Moment hierarchy for the spin-1/2 Heisenberg model on a modulated honeycomb lattice, J = (1, 0.3)

Spins 1/2 sit on an infinite honeycomb lattice with a periodic pattern of couplings. Its 2D cell has six sites (A1 to A3, B, C1, C2), and B(0,−1) is B shifted by (0,−1) cells. Each cell's nine bonds form two symmetry classes:
class 1, J₁ = 1: A1–B, A2–B(0,−1), A3–B (making three-arm stars)
class 2, J₂ = 0.3: A1–C1, A1–C2(1,0), A2–C1, A2–C2, A3–C1(−1,1), A3–C2 (making a connected net)
H = Σ J Sᵢ·Sⱼ counts each bond once, with ħ = 1. Bound the ground-state energy per site, e.

Bounds and proved ranges are rounded outwards (lower ends down, upper ends up), and a tiny safety margin can shift even round values. Gaps and percentages come from the printed numbers.

Let c₁, c₂ be the means of ⟨S·S⟩ over each class. Then e = 0.5 c₁ + 0.3 c₂. Squares give a first bound. Their four-spin terms cancel by S×S = iS, and an unbonded pair is given its extreme S·S.
Let S be A1's spin, and L₁ the spin of B and L₂ the sum over C1, C2(1,0). For U = −2.5 S − 0.5 L₁ − 0.5 L₂ + iS×(L₁ + L₂) and V = 1.3 + S·(L₁ + L₂),
  0 ≤ U†·U + V² = 6.3775 + 8.1 S·L₁ + 8.1 S·L₂ + L₁² + 2L₁·L₂ + L₂².
On average S·L₁ = c₁, S·L₂ = 2c₂, L₁² = 0.75, L₁·L₂ ≤ 0.5 and L₂² ≤ 2, so 8.1 c₁ + 16.2 c₂ ≥ −10.1275.
Let S be B's spin, and L₁ the sum over A1, A2(0,1), A3. For U = −2.5 S − 0.5 L₁ + iS×L₁ and V = 1.3 + S·L₁,
  0 ≤ U†·U + V² = 6.3775 + 8.1 S·L₁ + L₁².
On average S·L₁ = 3c₁ and L₁² ≤ 3.75, so 24.3 c₁ ≥ −10.1275.
Multiplying by 1/54 and 0.0144 and adding gives e ≥ −0.33339 + R, with the remainder R = 0.00008 c₁. Since c₁ ≥ −3/4, R ≥ −0.00006. So e ≥ −0.3335.

Any state bounds e from above. These repeat a unit along the given cell vectors, perhaps with commuting or disjoint gates on top, so that interval arithmetic can evaluate them on the infinite lattice.
optimized unit | repeated by | e ≤
six unentangled spins | (1,0) (0,1) | −0.2 + 10⁻⁶
six spins with 9 commuting gates exp(−iθSᶻSᶻ), one a bond, in local axes | (1,0) (0,1) | −0.2858
one 16-site and one 8-site cluster | (2,−2) (1,1) | −0.2865
one 16-site and one 8-site cluster joined by five 4-site gates | (2,−2) (1,1) | −0.2952

The matrix ⟨P†Q⟩ over any list of operators is positive semidefinite in every state. A ground state averaged over symmetries keeps its energy, so entries can be equated under translations and 6 point operations, and many vanish or coincide by spin symmetries and time reversal. Optimizing over the remaining entries, or moments, is a semidefinite program, whose dual certificate is verified in interval arithmetic. Lists are centred on A1, B and C1, with 1 included, and reach is the sum of an operator's sites' distances from the centre, in bonds. For example, with A1, B, C1 as sites 0 to 2, the matrix's real part, summed over components, includes
P \ Q | S₀ | S₁ | S₂ | iS₀×S₁ | iS₀×S₂
S₀ | 3/4 | c₁ | c₂ | −c₁ | −c₂
S₁ | c₁ | 3/4 | ⟨S₁·S₂⟩ | c₁ | 0
S₂ | c₂ | ⟨S₁·S₂⟩ | 3/4 | 0 | c₂
iS₀×S₁ | −c₁ | c₁ | 0 | 3/8 − (1/2)c₁ | (1/2)⟨S₁·S₂⟩
iS₀×S₂ | −c₂ | 0 | c₂ | (1/2)⟨S₁·S₂⟩ | 3/8 − (1/2)c₂

rung | operators added (how many at each centre) | moments | e ≥ | relative gap to −0.2952 | uncertified c₁, c₂ | seconds
1 | Sᵢ to reach 1 (4+4+4) | 6 | −0.6001 | 103% | −0.75, −0.75 | <0.1
2 | Sᵢ to reach 6 (64+64+64) | 129 | −0.6001 | 103% | −0.75, −0.75 | <0.1
3 | Sᵢ·Sⱼ on bonds to reach 5 (21+21+21) | 179 | −0.4195 | 42% | −0.52, −0.52 | 0.1
4 | Sᵢ×Sⱼ on bonds to reach 7 (36+36+36) | 369 | −0.3172 | 7.5% | −0.41, −0.37 | 0.3
5 | rank-2 SᵢSⱼ on bonds to reach 5 (21+21+21) | 369 | −0.3172 | 7.5% | −0.41, −0.37 | 0.3
6 | products of spins two steps apart to reach 2 (27+27+27) | 729 | −0.3130 | 6.0% | −0.40, −0.37 | 0.7
7 | three-spin products to reach 3 (36+36+36) | 1309 | −0.3084 | 4.5% | −0.40, −0.36 | 2
8 | Sᵢ to reach 8 (109+109+109); Sᵢ·Sⱼ on bonds to reach 9 (57+57+57); Sᵢ×Sⱼ on bonds to reach 11 (81+81+81); rank-2 SᵢSⱼ on bonds to reach 9 (57+57+57); products of spins two steps apart to reach 6 (162+162+162); three-spin products to reach 5 (48+48+48) | 4365 | −0.3067 | 3.9% | −0.40, −0.35 | 36
Rank 2 is the symmetric traceless part of the tensor product, and pairs two steps apart get all three products. Three-spin products live on connected triples, as Sᵢ(Sⱼ·Sₖ) and Sᵢ·(Sⱼ×Sₖ). The levels of a two-arm star require c₁ + c₂ ≥ −1, but rungs 1, 2 and 3 have −1.50, −1.50 and −1.04. Rung 4 has −0.78.

Starting from rung 7's −0.3084, each group of operators is either dropped or extended by one shell, and the extensions' gains were used to choose rung 8:
operators | e ≥ if dropped | next reach (how many) | moments | e ≥ if extended
Sᵢ | −0.3112 | 7 (85+85+85) | 1559 | −0.3084
Sᵢ·Sⱼ on bonds | −0.3085 | 7 (36+36+36) | 1414 | −0.3083
Sᵢ×Sⱼ on bonds | −0.3120 | 9 (57+57+57) | 1565 | −0.3082
rank-2 SᵢSⱼ on bonds | −0.3084 | 7 (36+36+36) | 1414 | −0.3084
products of spins two steps apart | −0.3091 | 4 (81+81+81) | 1826 | −0.3078
three-spin products | −0.3130 | 5 (48+48+48) | 1601 | −0.3083
Dropping three-spin products costs most, 0.0046 or 35% of that rung's gap. Of the extensions that were run, that of products of spins two steps apart gains most, 0.0006 or 4.5% of that rung's gap. Adding Sᵢ·Sⱼ on bonds gained 0.1806 at first, but only 0.0001 of that is lost by dropping them now.

Rung 8 raises the −0.3335 worked out above to −0.3067, with a separate certificate that isn't printed. So −0.3067 ≤ e ≤ −0.2952, which is 0.0952 to 0.1067 below the unentangled state's −0.2. Quantum Monte Carlo on 864 sites at temperature 1/40 gives an uncertified −0.2992 ± 0.0001, 65% of the way from the lower bound to the upper. Minimizing and maximizing a mean under rung 7 and e ≤ −0.2952 bounds it too.
symmetry-averaged mean | rung 8, uncertified | best trial state | proved range
c₁ | −0.403 | −0.399 | −0.417 to −0.358
c₂ | −0.351 | −0.319 | −0.387 to −0.289
S·S on A1–A2 (2 steps) | 0.172 | not run | 0.026 to 0.227
S·S on A1–A3 (2 steps) | 0.218 | not run | ≥ 0.119
S·S on A1–C2 (3 steps) | −0.213 | not run | −0.342 to −0.039
S·S on A1–B(1,−1) (3 steps) | −0.130 | not run | −0.269 to 0.046
S·S on A1–A1(1,0) (4 steps) | 0.158 | not run | not run

At other values of J₂, rung 7 and a state with commuting gates, its repeating unit and angles chosen afresh for each row, give these bounds, beside the rung's uncertified means:
J₂ | e ≥ | e ≤ | relative gap | c₁ | c₂ | S·S on A1–A2
−0.3 | −0.2729 | −0.2682 | 1.8% | −0.41 | 0.22 | 0.19
−0.1 | −0.2295 | −0.2250 | 2.0% | −0.42 | 0.21 | 0.18
0.1 | −0.2394 | −0.2277 | 5.1% | −0.41 | −0.33 | 0.18
0.5 | −0.3813 | −0.3498 | 9.0% | −0.39 | −0.37 | 0.18
0.7 | −0.4558 | −0.4164 | 9.5% | −0.39 | −0.37 | 0.18
1.1 | −0.6069 | −0.5538 | 9.6% | −0.38 | −0.38 | 0.19